Power iteration with two-sided bounds for the transverse-field Ising model on an open chain of four sites

The bonds ⟨ij⟩ are 1–2, 2–3, 3–4. With Pauli matrices, H = Σ J ZᵢZⱼ − Σ h Xᵢ. Enclose the lowest eigenvalue E₀ for
  (a) J = −1 on 2–3 and 2 elsewhere; h = 3 on sites 1, 4 and 4 elsewhere
  (b) J = −3; h = 4
  (c) J = −1; h = 1
  (d) J = −1; h = 4

Bounds are rounded outwards (lower ones down, upper ones up). Percentages come from the rounded numbers as printed.

(a) No off-diagonal element is positive, so by Perron–Frobenius some ground state is nonnegative and has every symmetry. Up to the site permutation (1 4)(2 3), and flipping all spins, the amplitudes (with their weights) are ψ₁ on ↑↑↑↑ (2), ψ₂ on ↓↑↑↑ (4), ψ₃ on ↑↓↑↑ (4), ψ₄ on ↓↓↑↑ (2), ψ₅ on ↓↑↓↑ (2), ψ₆ on ↓↑↑↓ (2). The weight w counts the configurations that share an amplitude. H is symmetric for the squared norm Σ wψ², and ⟨H⟩ = Σ wψ(Hψ)/Σ wψ². On the amplitudes, H acts as
  (Hψ)₁ = 3ψ₁ − 6ψ₂ − 8ψ₃
  (Hψ)₂ = −3ψ₁ − ψ₂ − 4ψ₄ − 4ψ₅ − 3ψ₆
  (Hψ)₃ = −4ψ₁ + ψ₃ − 3ψ₄ − 3ψ₅ − 4ψ₆
  (Hψ)₄ = −8ψ₂ − 6ψ₃ + 5ψ₄
  (Hψ)₅ = −8ψ₂ − 6ψ₃ − 3ψ₅
  (Hψ)₆ = −6ψ₂ − 8ψ₃ − 5ψ₆

For any positive ψ, E₀ lies between the least and the greatest ratio Hψ/ψ (Collatz–Wielandt), taken entry by entry. A well-chosen constant minus H amplifies the ground state. Apply 4 − H repeatedly, removing common factors. Each row gives valid bounds, rounded outwards, with the first entry that sets each, and the best are kept:
ψ | Hψ | least ratio | greatest ratio
(1, 1, 1, 1, 1, 1) | (−11, −15, −13, −9, −17, −19) | −19.0000 (ψ₆) | −9.0000 (ψ₄)
(15, 19, 17, 13, 21, 23) | (−205, −269, −237, −189, −317, −365) | −15.8696 (ψ₆) | −13.6666 (ψ₁)
(265, 345, 305, 241, 401, 457) | (−3715, −5079, −4509, −3385, −5793, −6795) | −14.8688 (ψ₆) | −14.0188 (ψ₁)
The last ψ has ⟨H⟩ = −26967136/1844112 ≤ −14.6233.

Hence −14.8688 ≤ E₀ ≤ −14.6233, a gap of 2.6% of the trial energy's depth below the best unsymmetrized configuration (at −5). Numerically (uncertified) E₀ ≈ −14.6280, so the lower bound has 98% of the slack.

(b) Now
  (Hψ)₁ = −9ψ₁ − 8ψ₂ − 8ψ₃
  (Hψ)₂ = −4ψ₁ − 3ψ₂ − 4ψ₄ − 4ψ₅ − 4ψ₆
  (Hψ)₃ = −4ψ₁ + 3ψ₃ − 4ψ₄ − 4ψ₅ − 4ψ₆
  (Hψ)₄ = −8ψ₂ − 8ψ₃ − 3ψ₄
  (Hψ)₅ = −8ψ₂ − 8ψ₃ + 9ψ₅
  (Hψ)₆ = −8ψ₂ − 8ψ₃ + 3ψ₆

Apply 5 − H repeatedly:
ψ | Hψ | least ratio | greatest ratio
(1, 1, 1, 1, 1, 1) | (−25, −19, −13, −19, −7, −13) | −25.0000 (ψ₁) | −7.0000 (ψ₅)
(5, 4, 3, 4, 2, 3) | (−101, −68, −47, −68, −38, −47) | −20.2000 (ψ₁) | −15.6666 (ψ₃)
(63, 44, 31, 44, 24, 31) | (−1167, −780, −555, −732, −384, −507) | −18.5239 (ψ₁) | −16.0000 (ψ₅)
(741, 500, 355, 476, 252, 331) | (−13509, −8700, −6135, −8268, −4572, −5847) | −18.2308 (ψ₁) | −17.2816 (ψ₃)
The last ψ has ⟨H⟩ = −60178176/3401544 ≤ −17.6914.

Hence −18.2308 ≤ E₀ ≤ −17.6914, a gap of 6.2% of the trial energy's depth below the best unsymmetrized configuration (at −9). Numerically E₀ ≈ −17.7030, so the lower bound has 98% of the slack.

(c) Now
  (Hψ)₁ = −3ψ₁ − 2ψ₂ − 2ψ₃
  (Hψ)₂ = −ψ₁ − ψ₂ − ψ₄ − ψ₅ − ψ₆
  (Hψ)₃ = −ψ₁ + ψ₃ − ψ₄ − ψ₅ − ψ₆
  (Hψ)₄ = −2ψ₂ − 2ψ₃ − ψ₄
  (Hψ)₅ = −2ψ₂ − 2ψ₃ + 3ψ₅
  (Hψ)₆ = −2ψ₂ − 2ψ₃ + ψ₆

Apply 2 − H repeatedly:
ψ | Hψ | least ratio | greatest ratio
(1, 1, 1, 1, 1, 1) | (−7, −5, −3, −5, −1, −3) | −7.0000 (ψ₁) | −1.0000 (ψ₅)
(9, 7, 5, 7, 3, 5) | (−51, −31, −19, −31, −15, −19) | −5.6667 (ψ₁) | −3.8000 (ψ₃)
(69, 45, 29, 45, 21, 29) | (−355, −209, −135, −193, −85, −119) | −5.1450 (ψ₁) | −4.0476 (ψ₅)
(493, 299, 193, 283, 127, 177) | (−2463, −1379, −887, −1267, −603, −807) | −4.9960 (ψ₁) | −4.4770 (ψ₄)
The last ψ has ⟨H⟩ = −5918528/1247792 ≤ −4.7432.

Hence −4.9960 ≤ E₀ ≤ −4.7432, a gap of 15% of the trial energy's depth below the best unsymmetrized configuration (at −3). Numerically E₀ ≈ −4.7588, so the lower bound has 94% of the slack.

(d) Now
  (Hψ)₁ = −3ψ₁ − 8ψ₂ − 8ψ₃
  (Hψ)₂ = −4ψ₁ − ψ₂ − 4ψ₄ − 4ψ₅ − 4ψ₆
  (Hψ)₃ = −4ψ₁ + ψ₃ − 4ψ₄ − 4ψ₅ − 4ψ₆
  (Hψ)₄ = −8ψ₂ − 8ψ₃ − ψ₄
  (Hψ)₅ = −8ψ₂ − 8ψ₃ + 3ψ₅
  (Hψ)₆ = −8ψ₂ − 8ψ₃ + ψ₆

Apply 3 − H repeatedly:
ψ | Hψ | least ratio | greatest ratio
(1, 1, 1, 1, 1, 1) | (−19, −17, −15, −17, −13, −15) | −19.0000 (ψ₁) | −13.0000 (ψ₅)
(11, 10, 9, 10, 8, 9) | (−185, −162, −143, −162, −128, −143) | −16.8182 (ψ₁) | −15.8888 (ψ₃)
(109, 96, 85, 96, 76, 85) | (−1775, −1560, −1379, −1544, −1220, −1363) | −16.2845 (ψ₁) | −16.0352 (ψ₆)
The last ψ has ⟨H⟩ = (−386950 − 599040 − 468860 − 296448 − 185440 − 231710)/(23762 + 36864 + 28900 + 18432 + 11552 + 14450) ≤ −16.1872.

Hence −16.2845 ≤ E₀ ≤ −16.1872, a gap of 0.74% of the trial energy's depth below the best unsymmetrized configuration (at −3). Numerically E₀ ≈ −16.1877, so the lower bound has over 99% of the slack.